A two-dimensional exciton moving across a magnetic field

An electron and a hole with mass ratio m_h/m_e = 1.5 have pseudomomentum K = 5 across a field B = 10, which puts their guiding centres K/B = 0.5 apart. In units with reduced mass and Coulomb coupling 1, their relative motion has H = ½(p + A)² + 12(x − 0.5)² + 12y² − 1/r, with A = (−y, x). Enclose E, the lowest level, in the 2D continuum.

Bounds, including intermediate ones, are rounded outwards (lower ones down, upper ones up), and each ε up to which W ≥ 0 is proved is rounded down. Gaps and percentages come from the printed numbers.

Expanded, H = H₀ − 1/r with H₀ = ½p² + 12.5r² − 12x + L_z + 3. Its normal modes have Ω⁴ − 52Ω² + 576 = 0, or Ω = 4 and 6. So its spectrum starts at E₀ = 5.

By the diamagnetic inequality, 0.335(p + A)² − 1/r ≥ −2/0.67. The rest of H is at least 2.833, so E ≥ −0.153. Giving 0.31p² to the attraction puts its level n = 1/2 at −2/0.62. Then H₀ − 0.31p² has Ω⁴ − 21Ω² + 72.25 = 0, or Ω = 2.082 and 4.082; and a classical minimum of −93/425, so it's at least 2.863. Together, E ≥ −0.363. From above, the trial function e^(−λr) with n, m = 1/2, 0 has ⟨H⟩ = 0.5λ² − 2λ + 3 + 18.75/λ², and λ = 3.2 gives E ≤ 3.552.

To prove E ≥ ε, show that H − ε has no negative eigenvalue. For a share t of the kinetic energy, write H − ε = [t(p² + λ²)/2 − 1/r] + W. The bracket is diagonal in the Sturmians, which are Coulomb functions with the common exponent λ and ⟨1/r⟩ = 1. Its entries are tλn − 1, with n = radial nodes + |m| + ½, so only the first few are negative. If W ≥ 0, then W ≥ WP(PWP)⁻¹PW for any projector P (Aronszajn), and with P on a few Sturmians that leaves a finite matrix. For one function φ, with w = ⟨s, Wφ⟩ on each Sturmian s, the determinant changes sign, so that one negative eigenvalue is lifted, if ⟨φ, Wφ⟩ + Σw²/(tλn − 1) < 0. Sturmians left out of a table have w = 0.

Take t = 0.32, λ = 4 and ε = 1.5. Then H₀ − 0.16p² has Ω⁴ − 36Ω² + 256 = 0, or Ω = 3.1231 and 5.1231; and a classical minimum of −0.06, so it's at least 4.0631. That is at least ε + tλ²/2 = 4.06, so W ≥ 0. For the single Sturmian φ with n, m = 1/2, 0, which L_z annihilates,
  Wφ = [1.36/r − 6.5 + 12.5r² − 12x]φ.
The table has each operator's element between s and φ at λ = 1. By scaling, w is their sum with the weights −6.5/4 = −1.625, 12.5/4³ ≈ 0.19531 and −12/4² = −0.75, plus 1.36 for s = φ.
s (n, m) | overlap | r² | x | w | tλn − 1 | w²/(tλn − 1)
1/2, 0 | 1/2 | 3/4 | 0 | 0.6940 | −0.36 | −1.338
3/2, 0 | −1/2 | −9/4 | 0 | 0.3731 | 0.92 | 0.1513
3/2, 1 | 0 | 0 | 3√2/8 | −0.3977 | 0.92 | 0.1719
3/2, −1 | 0 | 0 | 3√2/8 | −0.3977 | 0.92 | 0.1719
5/2, 0 | 0 | 9/4 | 0 | 0.4394 | 2.2 | 0.08776
5/2, 1 | 0 | 0 | −√6/8 | 0.2296 | 2.2 | 0.02396
5/2, −1 | 0 | 0 | −√6/8 | 0.2296 | 2.2 | 0.02396
7/2, 0 | 0 | −3/4 | 0 | −0.1465 | 3.48 | 0.0062
The last column and ⟨φ, Wφ⟩ = 0.6940 add up to −0.0070 < 0. That lifts the bracket's only negative entry, so E ≥ 1.5.

A mixture φ = Σ c·s does better, at t = 0.16, λ = 6 and ε = 1.65. Then H₀ − 0.08p² has Ω⁴ − 44Ω² + 400 = 0, or Ω = 3.58258 and 5.58258; and a classical minimum of −0.024, so it's at least 4.5585. That covers ε + tλ²/2 = 4.53. With ⟨X⟩ for ⟨s, Xφ⟩ at λ = 6,
  w = ⟨s, Wφ⟩ = 5.04·n·c − 16.65⟨1⟩ + 12.5⟨r²⟩ − 12⟨x⟩ + ⟨L_z⟩.
s (n, m) | c | ⟨1⟩ | ⟨r²⟩ | ⟨x⟩ | ⟨L_z⟩ | w | tλn − 1 | w²/(tλn − 1)
1/2, 0 | 20 | 2.0833 | 0.12153 | 0.029463 | 0 | 16.879 | −0.52 | −547.89
3/2, 0 | −5 | −2.91667 | −0.434028 | −0.0883883 | 0 | 6.3979 | 0.44 | 93.030
3/2, 1 | 1 | 0.25000 | 0.034722 | 0.51560 | 0.25000 | −2.1057 | 0.44 | 10.077
3/2, −1 | 1 | 0.25000 | 0.034722 | 0.51560 | −0.25000 | −2.6057 | 0.44 | 15.431
5/2, 0 | 0 | 0.833333 | 0.572917 | 0.0883883 | 0 | −7.7742 | 1.4 | 43.170
5/2, 1 | 0 | −0.14434 | −0.060141 | −0.46778 | −0.14434 | 7.1205 | 1.4 | 36.215
5/2, −1 | 0 | −0.14434 | −0.060141 | −0.46778 | 0.14434 | 7.4092 | 1.4 | 39.212
5/2, 2 | 0 | 0 | 0 | 0.060141 | 0 | −0.72169 | 1.4 | 0.372
5/2, −2 | 0 | 0 | 0 | 0.060141 | 0 | −0.72169 | 1.4 | 0.372
7/2, 0 | 0 | 0 | −0.32986 | −0.029463 | 0 | −3.7697 | 2.36 | 6.0215
7/2, 1 | 0 | 0 | 0.0425259 | 0.120281 | 0 | −0.91180 | 2.36 | 0.352
7/2, −1 | 0 | 0 | 0.0425259 | 0.120281 | 0 | −0.91180 | 2.36 | 0.352
7/2, 2 | 0 | 0 | 0 | −0.026896 | 0 | 0.32275 | 2.36 | 0.0441
7/2, −2 | 0 | 0 | 0 | −0.026896 | 0 | 0.32275 | 2.36 | 0.0441
9/2, 0 | 0 | 0 | 0.069444 | 0 | 0 | 0.86805 | 3.32 | 0.227
9/2, 1 | 0 | 0 | −0.010980 | 0 | 0 | −0.13725 | 3.32 | 0.00567
9/2, −1 | 0 | 0 | −0.010980 | 0 | 0 | −0.13725 | 3.32 | 0.00567
Here Σ cw = 300.9 and the last column sums to −303.0. Their total is negative, so E ≥ 1.65.

Now P takes all Sturmians with n ≤ N. The upper bound is Rayleigh–Ritz's in the same shells, with its own λ, and both are checked in interval arithmetic.
N | functions | λ | t | lower | upper | gap/binding | seconds, given λ
1/2 | 1 | 4 | 0.32 | 1.50 | 3.6 | 0.66 | 0.01
3/2 | 4 | 5.5 | 0.184 | 1.68 | 2.24 | 0.18 | 0.02
5/2 | 9 | 5.5 | 0.179 | 1.789 | 1.98 | 0.060 | 0.02
9/2 | 25 | 5.5 | 0.177 | 1.8305 | 1.844 | 0.0043 | 0.03
13/2 | 49 | 5.5 | 0.1769 | 1.83312 | 1.83410 | 3.1e-4 | 0.05
19/2 | 100 | 8 | 0.09126 | 1.8333883 | 1.8334040 | 5.0e-6 | 0.08
27/2 | 196 | 8 | 0.091 | 1.83339711 | 1.83339737 | 8.2e-8 | 0.07
The binding energy obeys 3.16660263 ≤ E₀ − E ≤ 3.16660289, and relative gaps use its lower end. The earlier lower bounds fall short of the best upper one by 63% (diamagnetic inequality), 69% (shared kinetic energy), 11% (one-function projection) and 5.8% (mixture).

Perturbation theory from −2 adds 7.6875 at first order, and −24.26 (|m| = 0) and −11.8125 (|m| = 1) at second order. Its total, −30.4, is below the best lower bound by 1020% of the binding energy.

Keeping only the lowest angular momenta, at N = 13/2 and the same λ, with t searched afresh:
max abs(m) | its weight in ψ at N = 27/2 (uncertified) | lower | upper
0 | 0.8074 | 1.58 | 3.2
1 | 0.1737 | 1.816 | 2.02
2 | 0.0172 | 1.8314 | 1.855
3 | 0.0015 | 1.83293 | 1.8361
4 | 1.1e-4 | 1.83305 | 1.83424

At N = 13/2 and λ = 5.5, a small t leaves more Sturmians with tλn < 1, and a large t makes W ≥ 0 fail sooner:
t | 1/(tλ) | W ≥ 0 is proved up to ε = | lower
0.02 | 9.09 | 4.644 | none found
0.04 | 4.55 | 4.288 | 1.788
0.1 | 1.82 | 3.216 | 1.8249
0.1769 | 1.03 | 1.8335 | 1.83312
0.35 | 0.519 | −1.332 | −1.34

The best Ritz function's moments (uncertified), with the first trial's in brackets, are ⟨1/r⟩ ≈ 4.39 (6.40), ⟨x²⟩ ≈ 0.162 (0.0732), ⟨y²⟩ ≈ 0.0721 (0.0732), ⟨x⟩ ≈ 0.264 (0) and ⟨L_z⟩ ≈ −0.0733 (0).

Varying m_h/m_e, which leaves E₀ the same:
m_h/m_e | binding at least | at most
1.25 | 3.1463 | 3.1465
1.5 | 3.1666 | 3.1667
2 | 3.2228 | 3.2229
5 | 3.5929 | 3.5930

The lowest level of H + gx is concave in g, and its slope is the mean ⟨x⟩. So the chords between lower bounds at ±g and E ≤ 1.83339737 enclose that mean.
g | lower at g | lower at −g | mean ≥ | ≤
4 | 2.63613102 | 0.43258544 | 0.20 | 0.36
0.4 | 1.93593255 | 1.72499688 | 0.256 | 0.272
0.04 | 1.84390978 | 1.82282581 | 0.2628 | 0.2643
The exciton's velocity is dE/dK = 2.4·(0.5 − ⟨x⟩), so 0.5656 ≤ dE/dK ≤ 0.5693, against 1.2 without the field.